A Landau-level droplet of eight spin-polarized fermions at L = 37 with dipolar repulsion: bounds from smaller clusters

Eight spin-polarized fermions in the plane are restricted to one Landau level, with orbitals of angular momentum 0, 1, 2, … and total angular momentum L = 37, which leaves 29 states. A pair of relative angular momentum m (odd) has the energy V_m = 2(2m − 3)!!/(2m)!!, which is 1/r³ in the lowest level, scaled. Bound the least interaction energy E.

Bounds are rounded outwards (lower ones down, upper ones up), the certificate's constant down, and the first term of each S(x) up. Gaps come from the printed numbers.

The energy is Σ V_m n_m, where n_m ≥ 0 is the mean number of pairs with that m, so conditions on the n_m bound it from below. The m of the 28 pairs sum to 8/2 times the part of L that isn't in the centre of mass, so Σ m n_m ≤ 8·37/2 = 148, a mean m ≤ 37/7. The optimum, on the convex hull of V_m, is n₅ = 24 and n₇ = 4, with V₅ = 7/128 and V₇ = 33/1024, so E ≥ 24·(7/128) + 4·(33/1024) → 1.44.

The guiding-centre structure factor at wave number √x is a mean square. Averaged over directions, that says S(x) = 4 exp(x/2) + Σ n_m L_m(x) ≥ 0, with Laguerre's L_m. With the first term rounded up, that optimum has S(0.6) ≈ 5.4 + 24·(−0.534) + 4·(−0.504) ≈ −9.4. Imposing it at 19 points up to x = 5 gives 5.35, at n₁ ≈ 3.31, n₃ ≈ 14.90, n₉ ≈ 5.26, n₁₁ ≈ 3.08 and n₁₃ ≈ 1.44 (rounded afterwards). The rounded certificate is V_m ≥ 0.9498 − 0.0854 m + 1.1 L_m(0.7) + 0.0746 L_m(1.5) + 0.159 L_m(2) for m = 1, 3, …, 37, so E ≥ 28·0.9498 − 0.0854·148 − 1.1·5.68 − 0.0746·8.47 − 0.159·10.88 ≥ 5.34. The unrounded certificate, which isn't printed, proves the stronger 5.35.

Clusters give another bound. Let e_k(M) be the least energy of k particles with angular momentum M. Any k of the eight have the same energy per pair as the whole, and a mean internal M ≤ 37(k − 1)/7, so the lower convex hull of e_k over all M ≤ 37 bounds that energy. Only M near the mean are listed, but the hull also takes in the others, bounded by diagonalization or by the hull for k − 1.
k = 3, mean M ≤ 74/7: for M = 6 to 15, e₃ ≥ 0.8276, 0.8276, 0.8276, 0.252, 0.252, 0.2473, 0.1508, 0.1508, 0.1508, 0.1009. The hull rests on M = 9 and 12, so E ≥ (28/3)·[(10/21)·0.252 + (11/21)·0.1508] ≥ 1.85.
k = 4, mean M ≤ 111/7: for M = 11 to 20, e₄ ≥ 1.9465, 1.6846, 1.6846, 0.914, 0.914, 0.914, 0.914, 0.4062, 0.4062, 0.3938. The hull rests on M = 14 and 18, so E ≥ (28/6)·[(15/28)·0.914 + (13/28)·0.4062] ≥ 3.16.
k = 5, mean M ≤ 148/7: for M = 17 to 26, e₅ ≥ 3.1287, 2.5174, 2.5174, 1.9835, 1.9835, 1.6426, 1.6426, 1.641, 1.074, 1.074. The hull rests on M = 20 and 25, so E ≥ (28/10)·[(27/35)·1.9835 + (8/35)·1.074] ≥ 4.97.
k = 6, mean M ≤ 185/7: for M = 22 to 31, e₆ ≥ 4.9506, 4.6325, 4.2546, 3.6194, 3.6194, 3.3305, 3.3305, 3.0272, 2.4471, 2.4471. The hull rests on M = 25 and 30, so E ≥ (28/15)·[(5/7)·3.6194 + (2/7)·2.4471] ≥ 6.13.
k = 7, mean M ≤ 222/7: for M = 27 to 36, e₇ ≥ 6.9373, 6.6784, 6.6784, 6.3271, 5.7467, 5.5265, 4.9788, 4.9788, 4.8001, 4.3701. The hull rests on M = 27 and 33, so E ≥ (28/21)·[(3/14)·6.9373 + (11/14)·4.9788] ≥ 7.19.

From above, the best single configuration, in the orbitals 1, 2, 3, 4, 5, 6, 7, 9, has n₁, n₃, …, n₁₅ ≈ 7.43, 5.31, 4.91, 4.13, 2.94, 1.87, 1.02, 0.39 and, from all its unrounded n_m, E ≤ 8.61. Diagonalization gives 7.18, 6.36, 4.76, 3.26, 2.20, 1.65, 1.34, 0.78 and E ≤ 8.45.
bound | largest matrix | E ≥ | gap/8.45 | time
pairs | 1 | 1.44 | 83% | –
pairs and S(x) | 1 | 5.35 | 37% | 10 ms
k = 3 | 19 | 1.85 | 78% | 10 ms
k = 4 | 47 | 3.16 | 63% | 10 ms
k = 5 | 192 | 4.97 | 41% | 50 ms
k = 6 | 391 | 6.13 | 27% | 0.1 s
k = 7 | 164 | 7.19 | 15% | 40 ms

For L = 34 to 39, the best of these methods, rerun at each L, put E in [8.31, 8.98], [7.94, 8.68], [7.57, 8.50], [7.19, 8.45], [6.82, 7.93], [6.50, 7.62].